At which order in the interaction does each density-matrix bound fail? AlS⁻, (8e, 6o)

The bond length is set to 2.09 Å. H is the Coulomb Hamiltonian of 8 electrons in the 6 active orbitals of a ¹A₁ CASSCF/def2-SVP solution, with 11 inner orbitals (7 a₁, 2 b₁, 2 b₂) kept full. The orbitals listed are the canonical Hartree–Fock orbitals of this H. This finite model is defined by its integrals in double precision, and its lower bounds say nothing about the continuum.

Orbitals (C2v labels; main atomic weights):
1 (a₁): σ on S; S 3s 54%, S 3p 45%
2 (a₁): σ on Al; Al 3s 78%, Al 3p 19%
3 (b₁), 4 (b₂): π; S 3p 82%, Al 3p 17%
5 (b₂), 6 (b₁): π*; Al 3p 79%, S 3p 17%

The determinant Φ with occupations |222200⟩ lies at −639.3031 hartree. E is H's lowest singlet eigenvalue, in millihartree (mEh) from there, and −E will be called the correlation energy. Now let F be Φ's Fock operator and H(λ) = F + λ(H − F), with integrals again in double precision. E(λ) is its lowest singlet eigenvalue minus ⟨Φ|H(λ)|Φ⟩. How do the lower bounds on E(λ)/λ² depend on λ?

Energy bounds are rounded outwards (lower ones down, upper ones up). The gaps and percentages that follow come from the printed numbers, and are rounded up where marked ≤.

⟨H⟩ is linear in the one- and two-electron density matrices (the moments), so its minimum under conditions that every state obeys is a lower bound, here certified in interval arithmetic. The minimizing moments are called the optimum. With annihilators a, occupations n = a†a and their total N, ⟨B†B⟩ ≥ 0 for any linear combination B of monomials aa (D), a†a† (Q) or a†a (G). For aaa (T1) or a†aa (T2), the three-electron terms cancel in ⟨B†B + BB†⟩ ≥ 0. The moments are spin-invariant, and obey the sum rules ⟨X(N − 8)⟩ = ⟨XS_z⟩ = 0 for X = 1 or a†a.

The orbital energies are −358, −139, −119, −119, 331, 331 mEh. As λ → 0, E/λ² tends to the MP2 energy. In it, moving electrons i,j → a,b gives −c(x² + y² − xy)/Δ, with the repulsion integrals x = (i,a|j,b) and y = (i,b|j,a), the rise Δ in orbital energies, and c = 1, 2 or 4 orderings of the indices. The largest terms are:
3,4 → 5,6: (3,5|4,6) = 7 and (3,6|4,5) = 50, so −4×(7² + 50² − 7×50)/900 = −9.8
3,3 → 6,6: (3,6|3,6) = 63, so −63²/900 = −4.4
4,4 → 5,5: (4,5|4,5) = 63, so −63²/900 = −4.4
2,2 → 5,5: (2,5|2,5) = 44, so −44²/940 = −2.1
2,2 → 6,6: (2,6|2,6) = 44, so −44²/940 = −2.1
1,1 → 6,6: (1,6|1,6) = 31, so −31²/1378 = −0.7
1,1 → 5,5: (1,5|1,5) = 31, so −31²/1378 = −0.7
From unrounded integrals, all terms add up to −24.33 (uncertified).

Bounds on E/λ², from above by the numerically exact full-CI state Ψ, with each gap as a share of that correlation energy. Pauli caps each spin orbital at one electron, and – was not solved. At λ = 2, the lowest state is no longer one that resembles Φ.
λ | weight of Φ | upper | D+Pauli | DQ | DG | DQG | DQG+T1 | DQG+T1+T2
1/32 | 0.99997 | −24.4778 | −33367 (136215%) | −63.2 (158%) | −29.48 (20%) | −24.4823 (0.018%) | −24.4784 (0.0025%) | –
1/16 | 0.99990 | −24.6286 | −16887 (68467%) | −63.5 (158%) | −29.76 (21%) | −24.6432 (0.059%) | −24.6308 (0.0089%) | –
1/8 | 0.9996 | −24.9488 | −8665 (34631%) | −64.3 (158%) | −30.36 (22%) | −24.9890 (0.16%) | −24.9576 (0.035%) | −24.9490 (≤ 0.00081%)
1/4 | 0.9982 | −25.6670 | −4594 (17798%) | −66.1 (158%) | −31.75 (24%) | −25.7804 (0.44%) | −25.7027 (0.14%) | −25.6678 (0.0031%)
1/2 | 0.9914 | −27.4493 | −2643 (9529%) | −70.9 (158%) | −35.42 (29%) | −27.816 (1.3%) | −27.6058 (0.57%) | −27.4542 (0.018%)
1 | 0.949 | −32.8103 | −1833 (5487%) | −87.4 (166%) | −48.19 (47%) | −34.424 (4.9%) | −33.659 (2.6%) | −32.8527 (0.13%)
2 | 0.000 | −58.34 | −1142 (1857%) | −194.2 (233%) | −128.9 (121%) | −89.5 (53%) | −82.3 (41%) | −74.41 (28%)
−1/2 | 0.9941 | −22.7759 | −4202 (18349%) | −59.7 (162%) | −26.52 (16%) | −23.152 (1.7%) | −22.9279 (0.67%) | −22.7799 (0.018%)
−1 | 0.974 | −22.5847 | −2448 (10739%) | −59.6 (164%) | −26.87 (19%) | −23.668 (4.8%) | −23.253 (3.0%) | −22.6342 (0.22%)
seconds at λ = 1 | – | – | 0.05 | 0.07 | 0.1 | 0.1 | 0.2 | 0.7

If a gap in E goes as λᵖ, then doubling λ multiplies the gap in E/λ² by 2ᵖ⁻².
conditions | λ | p
D+Pauli | 1/32 to 1/16 | 2 + log₂(16862.3714/33342.5222) = 1.0
DQ | 1/32 to 1/16 | 2 + log₂(38.8714/38.7222) = 2.0
DG | 1/32 to 1/16 | 2 + log₂(5.1314/5.0022) = 2.0
DQG | 1/32 to 1/16 | 2 + log₂(0.0146/0.0045) = 3.7
DQG+T1 | 1/16 to 1/8 | 2 + log₂(0.0088/0.0022) = 4.0
DQG+T1+T2 | 1/2 to 1 | 2 + log₂(0.0424/0.0049) = 5.1
To judge by these couplings: D+Pauli fails already at first order; DQ and DG get the second-order (MP2) term wrong; DQG, DQG+T1 and DQG+T1+T2 have errors that fall much faster than λ².

An eigenvalue is the least value of a condition's mean square over B with coefficients of norm 1. These are uncertified, like the moments below (– if above −10⁻⁵).
λ | 1/8 | 1/4 | 1/2 | 1 | 2 | −1/2 | −1
G at the DQ optimum | −0.0039 | −0.016 | −0.071 | −0.33 | −0.84 | −0.050 | −0.16
T1 at the DQG optimum | – | −0.00004 | −0.00026 | −0.0027 | −0.13 | −0.00017 | −0.00094
T2 at the DQG optimum | −0.00002 | −0.00009 | −0.00058 | −0.0059 | −0.16 | −0.00030 | −0.0015

At λ = 1/4, the DQ optimum violates G, for example on orbitals 3, 4 [π] and 5, 6 [π*]. Take B₁ = a†₆↓a₃↓, B₂ = a†₅↑a₄↑ and B₃ = a†₃↑a₆↑.
rounded mean of | Ψ | DQ
B₁†B₁ = n₃↓(1−n₆↓) = n₃↓ − n₃↓n₆↓ | 0.9991 | 0.9976
B₂†B₂ = n₄↑(1−n₅↑) = n₄↑ − n₄↑n₅↑ | 0.9991 | 0.9976
B₃†B₃ = (1−n₃↑)n₆↑ = n₆↑ − n₃↑n₆↑ | 0.0007 | 0.0021
B₁†B₂ = a†₃↓a₆↓a†₅↑a₄↑ = −a†₃↓a†₅↑a₆↓a₄↑ | 0.0005 | 0.0000
B₁†B₃ = a†₃↓a₆↓a†₃↑a₆↑ = a†₃↑a†₃↓a₆↓a₆↑ | −0.0185 | −0.0466
B₂†B₃ = a†₄↑a₅↑a†₃↑a₆↑ = −a†₃↑a†₄↑a₆↑a₅↑ | −0.0123 | −0.0455
For B = B₁ + B₂ + 15B₃, the last column gives ⟨B†B⟩ = 0.9976 + 0.9976 + 225×0.0021 + 2×0.0000 − 30×0.0466 − 30×0.0455 = −0.2953, against 1.2327 in Ψ.

At λ = 1/4, the DQG optimum violates T1, for example on orbitals 2 [σ on Al], 3, 4 [π] and 5, 6 [π*]. Take B₁ = a₄↑a₃↑a₂↓ and B₂ = a₆↑a₅↑a₂↓ (braces are anticommutators).
rounded mean of | Ψ | DQG
{B₁†, B₁} = n₂↓n₃↑n₄↑ + (1−n₂↓)(1−n₃↑)(1−n₄↑) = 1 − n₂↓ − n₃↑ − n₄↑ + n₂↓n₃↑ + n₂↓n₄↑ + n₃↑n₄↑ | 0.998387 | 0.998457
{B₂†, B₂} = n₂↓n₅↑n₆↑ + (1−n₂↓)(1−n₅↑)(1−n₆↑) | 0.000154 | 0.000132
{B₁†, B₂} = [n₂↓ + (1−n₂↓)]a†₃↑a†₄↑a₆↑a₅↑ = a†₃↑a†₄↑a₆↑a₅↑ | 0.012320 | 0.012108
In the last column the cross term's size exceeds the Cauchy–Schwarz limit √(0.998457×0.000132) = 0.011480. For B = B₁ − 69B₂, ⟨B†B + BB†⟩ = 0.998457 + 4761×0.000132 − 138×0.012108 = −0.043995, against 0.031421 in Ψ.

At λ = 1/4, the DQG optimum violates T2, for example on orbitals 3, 4 [π] and 5, 6 [π*]. Take B₁ = a†₄↓a₅↑a₃↑ and B₂ = a†₅↓a₆↑a₅↑.
rounded mean of | Ψ | DQG
{B₁†, B₁} = n₃↑(1−n₄↓)n₅↑ + (1−n₃↑)n₄↓(1−n₅↑) = n₄↓ − n₃↑n₄↓ + n₃↑n₅↑ − n₄↓n₅↑ | 0.000688 | 0.000704
{B₂†, B₂} = n₅↑(1−n₅↓)n₆↑ + (1−n₅↑)n₅↓(1−n₆↑) | 0.000307 | 0.000278
{B₁†, B₂} = −[n₅↑ + (1−n₅↑)]a†₃↑a†₅↓a₆↑a₄↓ = −a†₃↑a†₅↓a₆↑a₄↓ | 0.000459 | 0.000470
In the last column the cross term's size exceeds the Cauchy–Schwarz limit √(0.000704×0.000278) = 0.000442. For B = 2B₁ − 3B₂, ⟨B†B + BB†⟩ = 4×0.000704 + 9×0.000278 − 12×0.000470 = −0.000322, against 0.000007 in Ψ.

At λ = 2, the DQ optimum violates G, for example on orbitals 3, 4 [π] and 5, 6 [π*]. Take B₁ = a†₆↓a₃↓ and B₂ = a†₅↑a₄↑.
rounded mean of | Ψ | DQ
B₁†B₁ = n₃↓(1−n₆↓) = n₃↓ − n₃↓n₆↓ | 0.367 | 0.180
B₂†B₂ = n₄↑(1−n₅↑) = n₄↑ − n₄↑n₅↑ | 0.367 | 0.180
B₁†B₂ = a†₃↓a₆↓a†₅↑a₄↑ = −a†₃↓a†₅↑a₆↓a₄↑ | −0.086 | −0.423
In the last column the cross term's size exceeds the Cauchy–Schwarz limit √(0.180×0.180) = 0.180. For B = B₁ + B₂, ⟨B†B⟩ = 0.180 + 0.180 − 2×0.423 = −0.486, against 0.562 in Ψ.

At λ = −1, the DG optimum violates Q, for example on orbitals 1 [σ on S] and 2 [σ on Al]. For B = a†₁↑a†₂↑, B†B = (1−n₁↑)(1−n₂↑) = 1 − n₁↑ − n₂↑ + n₁↑n₂↑ has the rounded mean 0.000 in Ψ, but −0.003 in that optimum.

The DQ gap is 3.5 times the DG gap with repulsion (λ = 1), and 8.6 times it with attraction (λ = −1).